Order of two Bloch levels at T in an orthorhombic lattice with space group Pmmm

A particle in the infinite continuum has H = −∇² + V, with

V = 0.3 C₁ − 0.4 C₂ − 0.2 C₃
C₁ = cos z
C₂ = cos x cos z
C₃ = cos x cos y

The coordinates are the phases bᵢ·r of the cell's reciprocal basis, so ∇² = ∂x² + 1.5∂y² + 0.5∂z², with energies in units of ħ²b₁²/2m. Reciprocal vectors G = (h, j, l) have integer entries, and |G|² = h² + 1.5j² + 0.5l².

At Bloch vector k = (0, 1/2, 1/2), sector A is even under (x, y, z) → (−x, −y, z), (x, y, −z) and (−x, y, z). Sector B is even under (−x, y, z) and (x, y, −z), and odd under (x, −y, z). Bound their lowest levels, E_A and E_B, and Δ = E_B − E_A.

Bounds are rounded outwards (lower ones down, upper ones up). Percentages and bounds on Δ come from the printed numbers.

Term by term, V ≥ v = −(0.3×1 + 0.4×1 + 0.2×1) = −0.9.

Sector A has symmetrized waves of kinetic energy 0.5, 1.5, 1.5, …, of which nine are needed.

function | kinetic energy t | mean square
f₁ = cos(y/2) cos(z/2) | 0.5 | 1/4
f₂ = cos x cos(y/2) cos(z/2) | 1.5 | 1/8
f₃ = cos(y/2) cos(3z/2) | 1.5 | 1/4
f₄ = cos x cos(y/2) cos(3z/2) | 2.5 | 1/8
f₅ = cos(3y/2) cos(z/2) | 3.5 | 1/4
f₆ = cos 2x cos(y/2) cos(z/2) | 4.5 | 1/8
f₇ = cos x cos(3y/2) cos(z/2) | 4.5 | 1/8
f₈ = cos 2x cos(y/2) cos(3z/2) | 5.5 | 1/8
f₉ = cos 2x cos(3y/2) cos(z/2) | 7.5 | 1/8

C₁f₁ = (1/2) f₁ + (1/2) f₃
C₂f₁ = (1/2) f₂ + (1/2) f₄
C₃f₁ = (1/2) f₂ + (1/2) f₇
Vf₁ = 0.15 f₁ − 0.3 f₂ + 0.15 f₃ − 0.2 f₄ − 0.1 f₇
C₁f₂ = (1/2) f₂ + (1/2) f₄
C₂f₂ = (1/4) f₁ + (1/4) f₃ + (1/4) f₆ + (1/4) f₈
C₃f₂ = (1/4) f₁ + (1/4) f₅ + (1/4) f₆ + (1/4) f₉
Vf₂ = −0.15 f₁ + 0.15 f₂ − 0.1 f₃ + 0.15 f₄ − 0.05 f₅ − 0.15 f₆ − 0.1 f₈ − 0.05 f₉

So f₁ has energy θ = 0.5 + 0.15 = 0.65, and squared couplings (after normalization) w₂ = 0.3²/2 = 0.045, w₃ = 0.15² = 0.0225, w₄ = 0.2²/2 = 0.02 and w₇ = 0.1²/2 = 0.005. Orthogonal to f₁ and f₂, H ≥ t + v ≥ 1.5 − 0.9 = 0.6. So E = 0.463 is a lower bound if the Schur complement of H − E on f₁ and f₂ is nonnegative. Each other function lowers that by at most the product of its couplings over t + v − E, which leaves 1/4 × [[a, b], [b, c]], with
a = 0.187 − 0.0225/0.137 − 0.02/1.137 − 0.005/3.137 ≥ 0.0035
c = 0.5935 − 0.01/0.137 − 0.01125/1.137 − 0.0025/2.137 − 0.01125/3.137 − 0.005/4.137 − 0.00125/6.137 ≥ 0.5044
|b| = |−0.15 + 0.015/0.137 + 0.015/1.137| ≤ 0.0274
As a > 0 and ac ≥ b², E_A ≥ 0.463. From above, f₁ + u f₂ has energy (0.65 − 0.3 u + 0.825 u²)/(1 + 0.5 u²), and u = 0.29 gives E_A ≤ 0.607.

Sector B starts at t = 0.5, 1.5, 1.5, …, of which eight are needed.

function | t | mean square
g₁ = sin(y/2) cos(z/2) | 0.5 | 1/4
g₂ = cos x sin(y/2) cos(z/2) | 1.5 | 1/8
g₃ = sin(y/2) cos(3z/2) | 1.5 | 1/4
g₄ = cos x sin(y/2) cos(3z/2) | 2.5 | 1/8
g₅ = sin(y/2) cos(5z/2) | 3.5 | 1/4
g₆ = cos x sin(3y/2) cos(z/2) | 4.5 | 1/8
g₇ = cos x sin(y/2) cos(5z/2) | 4.5 | 1/8
g₈ = cos x sin(3y/2) cos(3z/2) | 5.5 | 1/8

C₁g₁ = (1/2) g₁ + (1/2) g₃
C₂g₁ = (1/2) g₂ + (1/2) g₄
C₃g₁ = −(1/2) g₂ + (1/2) g₆
Vg₁ = 0.15 g₁ − 0.1 g₂ + 0.15 g₃ − 0.2 g₄ − 0.1 g₆
C₁g₃ = (1/2) g₁ + (1/2) g₅
C₂g₃ = (1/2) g₂ + (1/2) g₇
C₃g₃ = −(1/2) g₄ + (1/2) g₈
Vg₃ = 0.15 g₁ − 0.2 g₂ + 0.1 g₄ + 0.15 g₅ − 0.2 g₇ − 0.1 g₈

Here θ = 0.5 + 0.15 = 0.65, and w₂ = 0.1²/2 = 0.005, w₃ = 0.15² = 0.0225, w₄ = 0.2²/2 = 0.02 and w₆ = 0.1²/2 = 0.005. Keeping g₁ and g₃, with E = 0.542 below 1.5 − 0.9:
a = 0.108 − 0.005/0.058 − 0.02/1.058 − 0.005/3.058 ≥ 0.0012
c = 0.958 − 0.02/0.058 − 0.005/1.058 − 0.0225/2.058 − 0.02/3.058 − 0.005/4.058 ≥ 0.5897
|b| = |0.15 − 0.01/0.058 + 0.01/1.058| ≤ 0.013
As a > 0 and ac ≥ b², E_B ≥ 0.542. From above, g₁ + u g₃ has energy (0.65 + 0.3 u + 1.5 u²)/(1 + u²), and u = −0.17 gives E_B ≤ 0.625.

So far −0.065 ≤ Δ ≤ 0.162, which leaves the order open. Now let P project on a sector's n functions of least kinetic energy, listed above or not. Ritz's upper bound ignores the rest. Schur's lower bound keeps the couplings to them, but lowers V to −0.9 among them. Aronszajn's lowers W = V + 0.9 ≥ 0 to WP(PWP)⁻¹PW, and also bounds the second level, which Temple's inequality needs.

sector | n | Ritz (upper) | Schur | Aronszajn | Temple | (upper − best lower)/splitting | time
A | 1 | 0.65 | 0.35 | 0.39 | no bound | 1015% | 3 ms
A | 3 | 0.591 | 0.578 | 0.578 | 0.569 | 51% | 3 ms
A | 10 | 0.58346 | 0.58331 | 0.58331 | 0.58269 | 0.59% | 3 ms
A | 22 | 0.58333992 | 0.58333954 | 0.58333954 | 0.58333541 | 0.0015% | 3 ms
B | 1 | 0.65 | 0.44 | 0.46 | no bound | 741% | 4 ms
B | 3 | 0.623 | 0.598 | 0.599 | 0.585 | 94% | 4 ms
B | 10 | 0.609029 | 0.608951 | 0.608952 | 0.608577 | 0.30% | 4 ms
B | 22 | 0.60896423 | 0.60896386 | 0.60896387 | 0.60895987 | 0.0014% | 5 ms

Hence 0.02562395 ≤ Δ ≤ 0.02562469, and A is lower. Among all the levels at this k (uncertified), E_A is band 3 and E_B is band 4.

First-order perturbation theory gives Δ = 0, missing the splitting. Second order gives 0.65 − 0.0675/1 − 0.02/2 − 0.005/4 ≈ 0.57125 for A, which is provably too low, by about 47% of |Δ|. For B it gives 0.65 − 0.0275/1 − 0.02/2 − 0.005/4 ≈ 0.61125, which is provably too high, by about 8.9% of |Δ|.

Against E_B ≈ 0.6089639 (from a more precise calculation), at n = 10 the Ritz value, 0.6090282, is 0.0000643 too high and the Schur bound, 0.6089516, is 0.0000123 too low. The omitted part of the state has mean kinetic energy 6.0 and mean potential −0.07 (uncertified), where the bound assumes −0.9. Giving every omitted function the least of their kinetic energies, 5.5, makes the Schur bound 0.6089391, which multiplies its error by 2.0.